A ground-state bootstrap for a spin-½ chain with XZX, XZ and ZX terms

Each site n ∈ ℤ has a spin ½, with Pauli matrices Xₙ, Yₙ, Zₙ, and

H = Σₙ [XₙZₙ₊₁Xₙ₊₂ + XₙZₙ₊₁ + ZₙXₙ₊₁].

Without a trial state, bound ⟨XₙZₙ₊₁Xₙ₊₂⟩ and the energy per site, e, in every translation-invariant ground state.

Bounds are rounded outwards (lower ones down, upper ones up). Widths and percentages come from the printed bounds.

A ground state is stationary and no local operator A can lower its energy, so ⟨[H, A]⟩ = 0 and ⟨A†[H, A]⟩ ≥ 0. Here

[H, Xₙ] = 2i(Xₙ₋₁Yₙ + YₙXₙ₊₁ + Xₙ₋₁YₙXₙ₊₁),
[H, Yₙ] = 2i(−Xₙ₋₁Xₙ + Zₙ₋₁Zₙ − XₙXₙ₊₁ + ZₙZₙ₊₁ + Xₙ₋₂Zₙ₋₁Zₙ − Xₙ₋₁XₙXₙ₊₁ + ZₙZₙ₊₁Xₙ₊₂),
[H, Zₙ] = 2i(−Zₙ₋₁Yₙ − YₙZₙ₊₁ − Xₙ₋₂Zₙ₋₁Yₙ − YₙZₙ₊₁Xₙ₊₂).

A semidefinite program over locally translation-invariant density matrices on four spins gives only ⟨XₙZₙ₊₁Xₙ₊₂⟩ ≥ −1. Each line adds one equation, or the real part of one inequality, rescaled and with its strings translated to the origin. It was picked for its gain and brevity, from up to 12 violated ones tried at that step. Its value at the previous optimum and the program's new bound follow. Any last steps that gained almost nothing are left out.
- A = X₁Y₂X₃: ⟨X₁ + 2X₁X₂ − 2X₁Y₂Y₃X₄⟩ = 0 (was −2.00), and now ⟨XₙZₙ₊₁Xₙ₊₂⟩ ≥ −0.808.
- A = Y₁X₂: ⟨X₁ + X₁X₂ + X₁X₂X₃ − Y₁Y₂X₃ − Z₁Z₂X₃ − X₁Z₂Z₃X₄⟩ = 0 (was 0.92), and now ⟨XₙZₙ₊₁Xₙ₊₂⟩ ≥ −0.755.
- A = Y₁: ⟨2X₁X₂ − 2Z₁Z₂ + X₁X₂X₃ − X₁Z₂Z₃ − Z₁Z₂X₃⟩ = 0 (was 0.30), and now ⟨XₙZₙ₊₁Xₙ₊₂⟩ ≥ −0.749.

Starting afresh from ⟨XₙZₙ₊₁Xₙ₊₂⟩ ≤ 1:
- A = Y₂ − 2iZ₁Z₂: ⟨4X₁ + 10X₁Z₂ + 4Y₁Y₂ + 10Z₁X₂ + 4Z₁Z₃ + 19X₁Z₂X₃ + 4Y₁Y₂X₃ + 4Z₁Z₃X₄⟩ ≤ −4 (was 19.00), and now ⟨XₙZₙ₊₁Xₙ₊₂⟩ ≤ 0.583.
- A = X₁Y₂X₃: ⟨X₁ + 2X₁X₂ − 2X₁Y₂Y₃X₄⟩ = 0 (was −0.51), and now ⟨XₙZₙ₊₁Xₙ₊₂⟩ ≤ 0.551.
- A = Y₁: ⟨2X₁X₂ − 2Z₁Z₂ + X₁X₂X₃ − X₁Z₂Z₃ − Z₁Z₂X₃⟩ = 0 (was 0.71), and now ⟨XₙZₙ₊₁Xₙ₊₂⟩ ≤ 0.477.
- A = Y₁X₂: ⟨X₁ + X₁X₂ + X₁X₂X₃ − Y₁Y₂X₃ − Z₁Z₂X₃ − X₁Z₂Z₃X₄⟩ = 0 (was −0.42), and now ⟨XₙZₙ₊₁Xₙ₊₂⟩ ≤ 0.454.

Starting afresh from e ≤ 1.906:
- A = Y₂ + iX₁X₂: ⟨2X₁ + 4X₁Z₂ + 2Y₁Y₂ + 4Z₁X₂ + 2X₁X₃ + 2X₁Y₂Y₃ + 5X₁Z₂X₃⟩ ≤ −2 (was 11.55), and now e ≤ 0.174.
- A = X₁ − 2Z₂ − iZ₁Y₂: ⟨2X₁ + 2X₁Z₂ − 2Y₁Y₂ + 4Z₁X₂ + 2Z₁Z₃ − X₁X₂Z₃ − 2X₁Y₂Y₃ + 6X₁Z₂X₃ + 2Z₁Z₃X₄⟩ ≤ −2 (was 4.07), and now e ≤ 0.082.
- A = 2X₂ + iY₂ − iX₁Y₂: ⟨4X₁ + 2Z₁ − 9X₁Z₂ − 5Z₁X₂ + 2X₁X₂Z₃ − 7X₁Z₂X₃ + 2X₁X₂Z₃X₄⟩ ≥ 4 (was −1.67), and now e ≤ −0.165.

The state may be averaged over complex conjugation and over the Pauli strings that commute with H, which settles many equations. With the remaining ones that fit the window (for single strings A within it), and the inequalities of all A on k adjacent spins, the bounds are as follows. Where a smaller program happened to certify slightly more, the tables keep its bound. Widths are those of e, relative to the estimate |e| ≈ 1.89485 from the trial state below.

spins | k | equations | ⟨XₙZₙ₊₁Xₙ₊₂⟩ | e | width / |e| | time
3 | 1 | 1 | −1 to 0.644 | −2.044 to 0.001 | 108% | 0.06 s
4 | 2 | 6 | −0.748 to 0.276 | −1.906 to −0.608 | 69% | 0.1 s
5 | 3 | 28 | −0.732 to −0.714 | −1.89574 to −1.875 | 1.1% | 2 s
6 | 3 | 120 | −0.7268 to −0.7209 | −1.8958 to −1.8883 | 0.40% | 39 s

A matrix-product state of bond dimension 16 has ⟨XₙZₙ₊₁Xₙ₊₂⟩ = −0.7256 and proves e ≤ −1.89485. On five spins:

conditions | ⟨XₙZₙ₊₁Xₙ₊₂⟩
equations only | −0.732 to 0.732
equations, k = 1 | −0.732 to 0.380
equations, k = 2 | −0.732 to 0.123
equations, k = 3 | −0.732 to −0.714
e ≤ −1.89485 only | −0.739 to −0.706
equations, k = 3, e ≤ −1.89485 | −0.7265 to −0.7201

The interval from commutators, of width 0.018, is 1.8 times narrower than the one from the trial energy, of width 0.033. On five spins positivity alone gives e ≥ −1.89574, and commutators add nothing to these digits. Without a trial state, the best bounds are −0.7268 ≤ ⟨XₙZₙ₊₁Xₙ₊₂⟩ ≤ −0.7209 and −1.89574 ≤ e ≤ −1.8883. They come from the first table's row for six spins, except for the lower bound on e, from the first table's row for five spins. The programs' certificates are not printed.